The ground state's angular momentum in a quantum ring in a uniform field

The Hamiltonian H = (−i∇ − A)² + 4r² acts on the continuum ring 1/3 < r < 1, with ψ = 0 at r = 1/3 and ψ = 0 at r = 1. The field is B = 4, in the hole too, plus a line of 2/3 flux quanta at the centre, so A_φ = (2/3)/r + 2r. Which angular factor e^(imφ) has the lowest level E, and what is E?

Bounds are rounded outwards (lower ones down, upper ones up). Gaps come from the printed numbers.

The enclosed flux is Φ = 2/3 + 2r² quanta, and sector m has the potential (m − Φ)²/r² + 4r². Since 8/9 ≤ Φ ≤ 8/3, any m < 0 or m > 3 has a higher potential everywhere than the nearer of those two, and can't be lowest. Put r = 1/3 + (2/3)x and call the radial function f(x). For f > 0 obeying the boundary conditions, a sector's lowest level lies within the range of Hf/f (Barta). When its numerator and denominator are expanded in x^j(1 − x)^(n − j), with n the larger degree, Hf/f is a weighted mean of the ratios of their coefficients. Numerical solutions suggest separating the sectors at 24.29.

m = 1: Hf = [−(81 + 324x + 324x²)f″ − (162 + 324x)f′ + (20 + 64x + 576x² + 1024x³ + 512x⁴)f]/(36 + 144x + 144x²).
  f = x(1 − x)(17 − 7x² − 10x³ + 14x⁴ − 6x⁵ + x⁶), f′ = 17 − 34x − 21x² − 12x³ + 120x⁴ − 120x⁵ + 49x⁶ − 8x⁷,
  Hf/f = (7379 + 28732x + 30584x² − 21266x³ − 29677x⁴ + 29402x⁵ − 13430x⁶ + 2912x⁷ + 800x⁸ − 1024x⁹ + 256x¹⁰)/(306 + 1224x + 1098x² − 684x³ − 972x⁴ + 180x⁵ + 594x⁶ − 360x⁷ + 72x⁸).
The ratios are 7379/306 ≈ 24.114, 102522/4284 ≈ 23.931, 621227/25884 ≈ 24.000, 2143238/88884 ≈ 24.113, 4640891/192060 ≈ 24.164, 6597198/272808 ≈ 24.183, 6254817/258318 ≈ 24.214, 3917034/161460 ≈ 24.260, 1553994/63990 ≈ 24.285, 352728/14580 ≈ 24.193, 34668/1458 ≈ 23.778, all below 24.29.

m = 0: Hf = [−(81 + 324x + 324x²)f″ − (162 + 324x)f′ + (272 + 640x + 1152x² + 1024x³ + 512x⁴)f]/(36 + 144x + 144x²).
  f = x(1 − x)(5 − 2x²), f′ = 5 − 10x − 6x² + 8x³,
  Hf/f = (1393 + 4202x + 3896x² + 960x³ + 64x⁴ − 512x⁵ − 256x⁶)/(45 + 180x + 162x² − 72x³ − 72x⁴).
The ratios are 1393/45 ≈ 30.96, 12560/450 ≈ 27.91, 45801/1737 ≈ 26.37, 86424/3276 ≈ 26.38, 89235/3159 ≈ 28.25, 47448/1458 ≈ 32.54, 9747/243 ≈ 40.11, all above 24.29.

m = 2: Hf = [−(81 + 324x + 324x²)f″ − (162 + 324x)f′ + (416 − 512x + 1024x³ + 512x⁴)f]/(36 + 144x + 144x²).
  f = x(1 − x)(46 + 17x² − 126x³ + 215x⁴ − 281x⁵ + 292x⁶ − 203x⁷ + 81x⁸ − 14x⁹), f′ = 46 − 92x + 51x² − 572x³ + 1705x⁴ − 2976x⁵ + 4011x⁶ − 3960x⁷ + 2556x⁸ − 950x⁹ + 154x¹⁰,
  Hf/f = (20341 + 77648x + 116288x² − 163905x³ + 227748x⁴ − 174039x⁵ − 561961x⁶ + 1285198x⁷ − 1022634x⁸ + 328348x⁹ − 25600x¹⁰ − 10496x¹¹ + 13568x¹² − 3584x¹³)/(828 + 3312x + 3618x² − 1044x³ − 3978x⁴ + 1350x⁵ + 504x⁶ − 2862x⁷ + 7866x⁸ − 9036x⁹ + 4824x¹⁰ − 1008x¹¹).
The ratios are 20341/828 ≈ 24.57, 342081/14076 ≈ 24.30, 2634662/107946 ≈ 24.41, 12057557/494154 ≈ 24.40, 36610913/1505232 ≈ 24.32, 78302115/3220614 ≈ 24.31, 121353467/4980708 ≈ 24.36, 137566125/5637726 ≈ 24.40, 113934516/4672818 ≈ 24.38, 68272596/2804436 ≈ 24.34, 28900431/1186326 ≈ 24.36, 8190558/335340 ≈ 24.42, 1387206/56862 ≈ 24.40, 106920/4374 ≈ 24.44, all above 24.29.

m = 3: Hf = [−(81 + 324x + 324x²)f″ − (162 + 324x)f′ + (1460 − 1088x − 576x² + 1024x³ + 512x⁴)f]/(36 + 144x + 144x²).
  f = x(1 − x)(5 − 2x²), f′ = 5 − 10x − 6x² + 8x³,
  Hf/f = (2878 + 2042x + 1142x² + 1824x³ + 928x⁴ − 512x⁵ − 256x⁶)/(45 + 180x + 162x² − 72x³ − 72x⁴).
The ratios are 2878/45 ≈ 63.96, 19310/450 ≈ 42.91, 54522/1737 ≈ 31.39, 84372/3276 ≈ 25.75, 76842/3159 ≈ 24.32, 38862/1458 ≈ 26.65, 8046/243 ≈ 33.11, all above 24.29.

So the ground state has m = 1. Polynomials fitted to flatten Hf/f about the numerical energies, checked exactly, for it and for m = 2, which lies about 0.202 higher:
degree | E ≥ | E ≤ | m = 2 level ≥ | ≤ | E's gap/splitting | seconds
4 | 22 | 36 | 23 | 35 | 69 | 0.01
6 | 23.5 | 25.0 | 22.7 | 26.5 | 7.4 | 0.02
8 | 24.138 | 24.200 | 24.18 | 24.58 | 0.31 | 0.03
11 | 24.1659 | 24.1684 | 24.361 | 24.378 | 0.012 | 0.04
15 | 24.167108 | 24.167127 | 24.36886 | 24.36903 | 9.4e-5 | 0.05
20 | 24.167117501 | 24.167117538 | 24.36894168 | 24.36894210 | 1.8e-7 | 0.1

The candidate sectors' lowest levels are about 29.014 (m = 0), 24.167 (m = 1), 24.369 (m = 2) and 29.344 (m = 3). The commutator bound H ≥ B + 4r² gives only 40/9.

The lowest sector as B is scaled, with the flux line fixed:
factor | m | lower | upper
0.3 | 1 | 23.4494 | 23.4495
0.55 | 1 | 23.5025 | 23.5026
0.85 | 1 | 23.8646 | 23.8648
1 | 1 | 24.1671 | 24.1672
1.1 | 2 | 24.2214 | 24.2215